Density-matrix bounds for trans-diazene (HNNH) as the N1–N2 bond stretches, (8e, 8o)

The model geometry is planar C2h, with these bond lengths in Å: N1–N2 1.23; N1–H1, N2–H2 1.04. Angle: H1–N1–N2 107°. Dihedral: H1–N1–N2–H2 180°. From there N1–N2 is set to r = 1, 1.23, 1.5, 1.8, 2.1, 2.5 and 3.1 Å, the pieces moving rigidly. At each point H is the Coulomb Hamiltonian of 8 electrons in the 8 natural orbitals of a ¹Ag CASSCF/cc-pVDZ solution, with 4 inner orbitals (2 ag, 2 bu) kept full. This finite model is defined by its integrals in double precision, and its lower bounds say nothing about the continuum.

Orbitals at 1.23 Å (C2h labels; main atomic weights):
1 (ag): σ(N1–N2); N 2p 84%, N 2s 8%
2 (bu): mixed; N 2p 59%, H 1s 30%
3 (ag): σ(N–H, N–N); N 2p 60%, H 1s 39%
4 (au): π(N1–N2); N 2p 99%
5 (bg): π*(N1–N2); N 2p 99%
6 (bu): σ*(N–H, N–N); N 2s 35%, H 1s 31%, N 2p 29%
7 (ag): σ*(N–H); H 1s 49%, N 2p 36%
8 (bu): σ*(N–H, N–N); N 2p 60%, H 1s 33%

E(r) is H's lowest singlet eigenvalue, in millihartree (mEh) from −110.005 hartree. The correlation energy will mean its depth below the restricted Hartree–Fock solution of H that is reached from Φ, the closed-shell determinant of these orbitals with most weight in that state. How do the lower bounds hold up along this path, and do MP2 or coupled cluster fall below them?

Energy bounds are rounded outwards (lower ones down, upper ones up), and MP2, CCSD and CCSD(T) energies towards E. The bounds' gaps, and the percentages that follow, come from the printed numbers.

⟨H⟩ is linear in the one- and two-electron density matrices (the moments), so its minimum under conditions that every state obeys is a lower bound, here certified in interval arithmetic. The minimizing moments are called the optimum. With annihilators a, occupations n = a†a and their total N, ⟨B†B⟩ ≥ 0 for any linear combination B of monomials aa (D), a†a† (Q) or a†a (G). For aaa (T1) or a†aa (T2), the three-electron terms cancel in ⟨B†B + BB†⟩ ≥ 0. The moments are spin-invariant, and obey the sum rules ⟨X(N − 8)⟩ = ⟨XS_z⟩ = 0 for X = 1 or a†a.

Full CI gives the trial state Ψ (¹Ag), which is numerically exact, so the gaps below are the lower bounds' own slack.
r | natural occupations | weight of Φ | correlation energy | E ≤
1 Å | 1.99 1.98 1.97 1.96 0.04 0.03 0.02 0.01 | 0.95 | 106 | 26.556
1.23 Å | 1.98 1.98 1.97 1.92 0.08 0.03 0.02 0.02 | 0.93 | 136 | −135.392
1.5 Å | 1.98 1.97 1.95 1.82 0.18 0.06 0.03 0.02 | 0.87 | 182 | −94.730
1.8 Å | 1.97 1.97 1.86 1.62 0.38 0.14 0.03 0.03 | 0.74 | 249 | −20.03
2.1 Å | 1.97 1.97 1.65 1.33 0.67 0.36 0.03 0.03 | 0.53 | 334 | 21.411
2.5 Å | 1.97 1.97 1.33 1.10 0.90 0.67 0.03 0.03 | 0.32 | 447 | 34.678
3.1 Å | 1.97 1.97 1.12 1.02 0.98 0.88 0.03 0.03 | 0.22 | 555 | 37.297

Lower bounds, with each gap as a share of the correlation energy:
r | DQ | DQG | DQG+T1 | DQG+T1+T2
1 Å | −454 (453%) | 14.72 (11%) | 23.82 (2.6%) | 26.304 (0.24%)
1.23 Å | −1032 (659%) | −146.80 (8.4%) | −138.80 (2.5%) | −135.871 (0.35%)
1.5 Å | −1808 (941%) | −109.29 (8.0%) | −99.92 (2.9%) | −95.820 (0.60%)
1.8 Å | −2301 (916%) | −38.62 (7.5%) | −26.27 (2.5%) | −22.05 (0.81%)
2.1 Å | −2631 (794%) | 6.00 (4.6%) | 16.99 (1.3%) | 19.790 (0.49%)
2.5 Å | −2952 (668%) | 23.26 (2.6%) | 32.796 (0.42%) | 34.265 (0.092%)
3.1 Å | −3302 (602%) | 31.00 (1.1%) | 36.488 (0.15%) | 37.243 (0.0097%)
mean seconds | 0.1 | 0.2 | 0.5 | 2.4

Next is the DQG optimum, uncertified. An eigenvalue is the least value of a condition's mean square over B with coefficients of norm 1 (– if above −10⁻⁵).
r | DQG gap | largest difference from Ψ's occupations | T1 eigenvalue | T2 eigenvalue | gap closed by T1
1 Å | 11.836 | 0.0059 | −0.0052 | −0.0078 | 77%
1.23 Å | 11.408 | 0.011 | −0.0047 | −0.0075 | 70%
1.5 Å | 14.56 | 0.020 | −0.0079 | −0.014 | 64%
1.8 Å | 18.59 | 0.020 | −0.020 | −0.034 | 66%
2.1 Å | 15.411 | 0.022 | −0.035 | −0.056 | 71%
2.5 Å | 11.418 | 0.064 | −0.053 | −0.090 | 84%
3.1 Å | 6.297 | 0.064 | −0.052 | −0.088 | 87%

At 1.23 Å, Ψ has the leading weights |22220000⟩ 0.927, |22202000⟩ 0.030, |12211100⟩ 0.0056 (digits are occupations of that point's natural orbitals, in order). The DQG optimum violates T1, for example on orbitals 2 [mixed], 4 [π(N1–N2)] and 5 [π*(N1–N2)]. Take B₁ = a₄↑a₂↓a₂↑ and B₂ = a₅↓a₅↑a₄↑ (braces are anticommutators).
rounded mean of | Ψ | DQG
{B₁†, B₁} = n₂↑n₂↓n₄↑ + (1−n₂↑)(1−n₂↓)(1−n₄↑) = 1 − n₂↑ − n₂↓ − n₄↑ + n₂↑n₂↓ + n₂↑n₄↑ + n₂↓n₄↑ | 0.9446 | 0.9448
{B₂†, B₂} = n₄↑n₅↑n₅↓ + (1−n₄↑)(1−n₅↑)(1−n₅↓) | 0.0006 | 0.0003
{B₁†, B₂} = [n₄↑ + (1−n₄↑)]a†₂↑a†₂↓a₅↓a₅↑ = a†₂↑a†₂↓a₅↓a₅↑ | −0.0119 | −0.0388
In the last column the cross term's size exceeds the Cauchy–Schwarz limit √(0.9448×0.0003) = 0.0168. For B = B₁ + 16B₂, ⟨B†B + BB†⟩ = 0.9448 + 256×0.0003 − 32×0.0388 = −0.2200, against 0.7174 in Ψ. Alone, this 2×2 block gives E ≥ −146.76, closing 0.4% of the gap.

That optimum also violates T2, for example on orbitals 2 [mixed], 4 [π(N1–N2)], 5 [π*(N1–N2)] and 7 [σ*(N–H)]. Take B₁ = a†₂↓a₄↓a₄↑ and B₂ = a†₇↑a₅↑a₄↑.
rounded mean of | Ψ | DQG
{B₁†, B₁} = (1−n₂↓)n₄↑n₄↓ + n₂↓(1−n₄↑)(1−n₄↓) = n₂↓ − n₂↓n₄↑ − n₂↓n₄↓ + n₄↑n₄↓ | 0.0403 | 0.0418
{B₂†, B₂} = n₄↑n₅↑(1−n₇↑) + (1−n₄↑)(1−n₅↑)n₇↑ | 0.0016 | 0.0003
{B₁†, B₂} = [n₄↑ + (1−n₄↑)]a†₄↓a†₇↑a₅↑a₂↓ = a†₄↓a†₇↑a₅↑a₂↓ | −0.0045 | −0.0076
In the last column the cross term's size exceeds the Cauchy–Schwarz limit √(0.0418×0.0003) = 0.0035. For B = B₁ + 4B₂, ⟨B†B + BB†⟩ = 0.0418 + 16×0.0003 − 8×0.0076 = −0.0142, against 0.0299 in Ψ. Alone, this 2×2 block gives E ≥ −146.77, closing 0.3% of the gap.

At 1.8 Å, where the DQG gap is largest in mEh, Ψ has the leading weights |22220000⟩ 0.737, |22202000⟩ 0.147, |22111100⟩ 0.037. The DQG optimum violates T2, for example on orbitals 3 [σ(N1–N2)], 4 [π(N1–N2)] and 6 [σ*(N1–N2)]. Take B₁ = a†₆↓a₆↑a₃↑ and B₂ = a†₄↓a₄↑a₃↑.
rounded mean of | Ψ | DQG
{B₁†, B₁} = n₃↑n₆↑(1−n₆↓) + (1−n₃↑)(1−n₆↑)n₆↓ = n₆↓ + n₃↑n₆↑ − n₃↑n₆↓ − n₆↑n₆↓ | 0.016 | 0.005
{B₂†, B₂} = n₃↑n₄↑(1−n₄↓) + (1−n₃↑)(1−n₄↑)n₄↓ | 0.003 | −0.001
{B₁†, B₂} = [n₃↑ + (1−n₃↑)]a†₄↓a†₆↑a₆↓a₄↑ = a†₄↓a†₆↑a₆↓a₄↑ | 0.004 | 0.010
The last column's −0.001 for B₂ is already impossible, and the cross term makes it worse. For B = B₁ − B₂, ⟨B†B + BB†⟩ = 0.005 − 0.001 − 2×0.010 = −0.016, against 0.011 in Ψ. Alone, this 2×2 block gives E ≥ −38.08, closing 2.9% of the gap.

That optimum also violates T1, for example on orbitals 3 [σ(N1–N2)], 4 [π(N1–N2)], 5 [π*(N1–N2)] and 6 [σ*(N1–N2)]. Take B₁ = a₅↓a₅↑a₃↑ and B₂ = a₆↑a₅↑a₄↓.
rounded mean of | Ψ | DQG
{B₁†, B₁} = n₃↑n₅↑n₅↓ + (1−n₃↑)(1−n₅↑)(1−n₅↓) = 1 − n₃↑ − n₅↑ − n₅↓ + n₃↑n₅↑ + n₃↑n₅↓ + n₅↑n₅↓ | 0.184 | 0.197
{B₂†, B₂} = n₄↓n₅↑n₆↑ + (1−n₄↓)(1−n₅↑)(1−n₆↑) | 0.002 | −0.002
{B₁†, B₂} = [n₅↑ + (1−n₅↑)]a†₃↑a†₅↓a₆↑a₄↓ = a†₃↑a†₅↓a₆↑a₄↓ | −0.013 | −0.037
The last column's −0.002 for B₂ is already impossible, and the cross term makes it worse. For B = B₁ + 4B₂, ⟨B†B + BB†⟩ = 0.197 − 16×0.002 − 8×0.037 = −0.131, against 0.112 in Ψ. Alone, this 2×2 block gives E ≥ −38.09, closing 2.9% of the gap.

At 3.1 Å, Ψ has the leading weights |22111100⟩ 0.234, |22220000⟩ 0.220, |22202000⟩ 0.205. The DQG optimum violates T2, for example on orbitals 3 [σ(N1–N2)], 4 [π(N1–N2)], 5 [π*(N1–N2)] and 6 [σ*(N1–N2)]. Take B₁ = a†₆↓a₄↑a₃↑ and B₂ = a†₄↓a₅↑a₄↑.
rounded mean of | Ψ | DQG
{B₁†, B₁} = n₃↑n₄↑(1−n₆↓) + (1−n₃↑)(1−n₄↑)n₆↓ = n₆↓ + n₃↑n₄↑ − n₃↑n₆↓ − n₄↑n₆↓ | 0.383 | 0.493
{B₂†, B₂} = n₄↑(1−n₄↓)n₅↑ + (1−n₄↑)n₄↓(1−n₅↑) | 0.163 | 0.027
{B₁†, B₂} = [n₄↑ + (1−n₄↑)]a†₃↑a†₄↓a₆↓a₅↑ = a†₃↑a†₄↓a₆↓a₅↑ | −0.246 | −0.184
In the last column the cross term's size exceeds the Cauchy–Schwarz limit √(0.493×0.027) = 0.115. For B = B₁ + 2B₂, ⟨B†B + BB†⟩ = 0.493 + 4×0.027 − 4×0.184 = −0.135, against 0.051 in Ψ. Alone, this 2×2 block, the better of two tried, gives E ≥ 31.12, closing 1.9% of the gap.

MP2, CCSD (iterated from the CISD amplitudes) and CCSD(T) are floating-point values for the same H, on the restricted Hartree–Fock solution that Φ relaxes to. A value below a lower bound is marked with the first rung that shows it. A ? means that the printed bounds do not decide. Unmarked values lie above E.
r | HOMO–LUMO gap (hartree) | MP2 | CCSD | CCSD(T)
1 Å | 0.96 | 47.7 | 26.98 | 26.76
1.23 Å | 0.77 | −113.2 | −134.44 | −134.70
1.5 Å | 0.54 | −75.2 | −91.8 | −92.2
1.8 Å | 0.39 | −14.1 | −13.0 | −13.6
2.1 Å | 0.30 | −2.4 < DQG | 21.407 ? | 20.79 ?
2.5 Å | 0.23 | −75.5 < DQG | 10.8 < DQG | 10.3 < DQG
3.1 Å | 0.17 | −307.8 < DQG | 1.0 < DQG | 0.8 < DQG
MP2 is below this H's exact energy at 2.1 Å, 2.5 Å and 3.1 Å, at 3.1 Å by at least 37.243 − (−307.8) = 345.043 mEh (62% of the correlation energy). CCSD is below this H's exact energy at 2.5 Å and 3.1 Å, at 3.1 Å by at least 37.243 − 1.0 = 36.243 mEh (6.5% of the correlation energy). CCSD(T) is below this H's exact energy at 2.5 Å and 3.1 Å, at 3.1 Å by at least 37.243 − 0.8 = 36.443 mEh (6.6% of the correlation energy).

One point's lower bound and another's upper bound enclose E(3.1 Å) − E(1.23 Å), which the trial energies put at 172.689.
conditions | at least | at most | width over that
DQG | 31.00 − (−135.392) = 166.392 | 37.297 − (−146.80) = 184.097 | 10%
DQG+T1 | 36.488 − (−135.392) = 171.88 | 37.297 − (−138.80) = 176.097 | 2.4%
DQG+T1+T2 | 37.243 − (−135.392) = 172.635 | 37.297 − (−135.871) = 173.168 | 0.31%
DQG proves that 1.23 Å is the lowest of these points in this orbital space, whereas DQ cannot rule out 1 Å, 1.5 Å, 1.8 Å, 2.1 Å, 2.5 Å or 3.1 Å.